Bounds from closed walks for the Hubbard model on a two-dimensional net with four-rings, hexagons and five sites per cell at n = 1

Spin-½ electrons move on an infinite two-dimensional lattice with sites A, B, C, D and E in each cell. Each cell's bonds, with the far end's cell offset in brackets, are of three types:
  α: A–C, A–E, C–A(1,0), E–A(1,0)
  β: B–D, D–B(1,0)
  γ: D–E, C–B(0,1)
Coordination numbers are 4 for A, and 3 for B, C, D and E.

  H = −Σ_bonds t T_ij + Σ_sites U d_i,

with T_ij = Σ_σ (c†_iσ c_jσ + h.c.), n_i = n_i↑ + n_i↓ and d_i = n_i↑ n_i↓. Here t = 1 and U = 2. There is n = 1 electron per site, and e is the ground-state energy per site. What do closed walks prove about e and ⟨d⟩?

Bounds are rounded outwards (lower ones down, upper ones up). Gaps come from the printed bounds.

The Langer–Mattis bound. The lattice is bipartite, so averaging over particle–hole conjugation makes every ⟨n_iσ⟩ = ½. Then b_iσ = (2n_i,−σ − 1)c_iσ has {b, b†} = 1 and ⟨{c, b†}⟩ = 0, so c and b obey Pauli's principle as two orbitals would. Since d = (c†b + b†c)/4 + n_σ/2, H is quadratic in them apart from U/4 per site, and a level ε of the hopping matrix gives the block [[ε, 0.25], [0.25, 0]] for each spin. Filling the negative levels gives
  e ≥ 0.5 − avg √(ε² + 0.25),
where avg is the mean over that matrix's spectrum. The Fermi sea in a staggered magnetic field ±Δ has ⟨d_i⟩ = ¼ − m_i², m_i being its staggered shift of ⟨n_i↑⟩. With |U|m² ≥ 2Δm − Δ²/|U|,
  e ≤ 0.5 + Δ²/2 − avg √(ε² + Δ²).

At wave vector k the levels solve ε⁵ − (8 + 6 cos k₁)ε³ + (17 + 20 cos k₁ + 4 cos 2k₁)ε + 6 cos k₂ + 2 cos(k₁ + k₂) + 6 cos(k₁ − k₂) + 2 cos(2k₁ − k₂) = 0. Let w count the walks of j steps to each site. Then Σw², averaged over the start, is M_2j = avg ε^2j.
  From A, by j:
    1: 1 on C(−1,0), E(−1,0), C, E. Σw² = 4.
    2: 4 on A; 2 on A(−1,0), A(1,0); 1 on D(−1,0), B(−1,1), D, B(0,1). Σw² = 28.
    3: 7 on C(−1,0), E(−1,0), C, E; 2 on C(−2,0), E(−2,0), D(−1,1), B, C(1,0), E(1,0); 1 on D(−2,1), B(−1,0), D(0,1), B(1,0). Σw² = 224.
    4: 28 on A; 18 on A(−1,0), A(1,0); 10 on D(−1,0), B(−1,1), D, B(0,1); 4 on A(−2,0), A(2,0); 3 on D(−2,0), B(−2,1), D(1,0), B(1,1); 2 on E(−1,1), C(0,−1); 1 on E(−2,1), C(−1,−1), E(0,1), C(1,−1). Σw² = 1912.
    5: 56 on 4 sites; 25 on 4 sites; 22 on D(−1,1), B; 14 on 4 sites; 4 on 4 sites; 3 on 8 sites; 1 on 4 sites. Σw² = 16936.
  From B (and likewise D), by j:
    1: 1 on D(−1,0), C(0,−1), D. Σw² = 3.
    2: 3 on B; 1 on B(−1,0), E(−1,0), A(0,−1), E, A(1,−1), B(1,0). Σw² = 15.
    3: 5 on D(−1,0), C(0,−1), D; 2 on C(−1,−1), E(0,−1), A, C(1,−1); 1 on D(−2,0), E(−1,−1), A(−1,0), E(1,−1), A(1,0), D(1,0). Σw² = 97.
    4: 15 on B; 10 on A(0,−1), A(1,−1); 8 on B(−1,0), E(−1,0), E, B(1,0); 3 on A(−1,−1), C(−1,0), C, A(2,−1); 2 on E(−2,0), D(0,−1), E(1,0); 1 on B(−2,0), C(−2,0), D(−1,−1), D(1,−1), C(1,0), B(2,0). Σw² = 735.
  From C (and likewise E), by j:
    1: 1 on A, B(0,1), A(1,0). Σw² = 3.
    2: 3 on C; 2 on E; 1 on C(−1,0), E(−1,0), D(−1,1), D(0,1), C(1,0), E(1,0). Σw² = 19.
    3: 7 on A, A(1,0); 5 on B(0,1); 2 on A(−1,0), B(−1,1), D, B(1,1), A(2,0); 1 on D(−1,0), E(−1,1), E(0,1), D(1,0). Σw² = 147.
    4: 19 on C; 16 on E; 11 on C(−1,0), C(1,0); 10 on E(−1,0), E(1,0); 8 on D(−1,1), D(0,1); 3 on B, B(1,0); 2 on C(−2,0), E(−2,0), D(−2,1), A(0,1), D(1,1), C(2,0), E(2,0); 1 on B(−1,0), A(−1,1), A(1,1), B(2,0). Σw² = 1237.
Carried on to j = 6, this gives M_2 = (4 + 2 × 3 + 2 × 3)/5 = 3.2, M_4 = (28 + 2 × 15 + 2 × 19)/5 = 19.2, M_6 = (224 + 2 × 97 + 2 × 147)/5 = 142.4, M_8 = (1912 + 2 × 735 + 2 × 1237)/5 = 1171.2, M_10 = 10195.2 and M_12 = 91862.4.

In x = ε², the square root has negative even derivatives and positive odd ones. So Gauss's quadrature overestimates its mean, and Radau's, with an extra node at x = 0, underestimates it.
  One Gauss node, at M_2: e ≥ 0.5 − √(3.2 + 0.25) ≥ −1.3575.
  One Radau node, at M_4/M_2 = 6 with weight M_2²/M_4 = 8/15, and Δ = 0.6: 0.5 + 0.18 − (7/15) × 0.6 − (8/15)√(6 + 0.36) gives e ≤ −0.9450.
More nodes are zeros of the orthogonal polynomials P_(j+1) = εP_j − a_j P_(j−1), with a_j = 3.2, 2.8, 85/28, 1243/476, 50162/21131, ≈2.8588. Numbers marked ≈ are rounded from exact fractions, which the later steps use. Each sum is of weight × square root, and its bound is certified from unrounded values.
  Gauss, to M_6: 28x² − 253x + 272 = 0 at 1.24727 and 7.78845; 0.70147 × 1.22363 + 0.29853 × 2.83522 ≈ 1.70474, so e ≥ −1.2048.
  Radau, to M_8, Δ = 0.45: 34x² − 396x + 863 = 0 at 2.90272 and 8.74434; 0.28807 × 0.45000 + 0.51790 × 1.76216 + 0.19403 × 2.99113 ≈ 1.62262, so e ≤ −1.0213.
  Gauss, to M_10: 1243x³ − 17428x² + 58212x − 28664 = 0 at 0.59335, 4.22174 and 9.20583; 0.48309 × 0.91834 + 0.37022 × 2.11465 + 0.14669 × 3.07503 ≈ 1.67760, so e ≥ −1.1776.
  Radau, to M_12, Δ = 0.39: 3583x³ − 60480x² + 287100x − 342618 = 0 at 1.80864, 5.55714 and 9.51393; 0.21860 × 0.39000 + 0.42535 × 1.40026 + 0.24180 × 2.38940 + 0.11425 × 3.10902 ≈ 1.61382, so e ≤ −1.0377.
Walks of 16 steps give −1.1699 ≤ e ≤ −1.0432, and of 24 steps give −1.1658 ≤ e ≤ −1.0464, and of 32 steps give −1.1653 ≤ e ≤ −1.0474, in <0.1 s. By Radau's rule the lower formula is at most −1.1650.

Anderson's bound instead spreads one cell of H − μN over equivalent terms of an operator h on the sites A00 B00 D00 E00 A10 B10, numbered from 1, and takes its lowest level over all particle numbers. Sites are named by position, so B10 is site B of cell (1,0). The best weights, at μ = 1, round to
  h = −4(T_14 + T_45)/2 − 2(T_23 + T_36)/2 − 2 T_34 + 2(d_1 + d_5)/2 + 4 d_3 + 4 d_4 − (n_1 + n_5)/2 − 2 n_3 − 2 n_4.
With 0, 1, 2, … electrons the lowest levels are about 0.00, −5.16, −9.29, −10.87, −11.99, −12.249, −12.249, −12.249, −11.99, −10.87, −9.29, −5.16, 0.00. The proved minimum gives e ≥ [−12.2494 + 1 × 5]/5 ≥ −1.4499.
Below, U varies, and the best bounds' gap is relative to |upper bound|.
U | Langer–Mattis | cluster | upper bound | gap
0.5 | −1.4283 | −1.7605 | −1.4040 | 1.7%
1 | −1.3295 | −1.6509 | −1.2823 | 3.7%
2 | −1.1653 | −1.4499 | −1.0474 | 11%
4 | −0.9220 | −1.1190 | −0.6919 | 33%
8 | −0.6299 | −0.6967 | −0.3837 | 64%
The cluster is better in no row. At large U the two formulas tend to −6.4/|U| and −3.2/|U|.

Thus, at U = 2, −1.1653 ≤ e ≤ −1.0474. The lower bound comes from walks of 32 steps, by a separate certificate that is not shown. Since e is concave in U with slope ⟨d⟩, the chord to U = 8 gives ⟨d⟩ ≥ (−0.6299 + 1.0474)/6 ≥ 0.069, and that to U = 0 gives ⟨d⟩ ≤ (−1.0474 + 1.5436)/2 ≤ 0.249. The bound −1.5436 at U = 0 is from the same Gauss rule. Uncertified, the lower formula's slope is 0.147, and a mean-field state with about the energy of the upper bound has 0.225.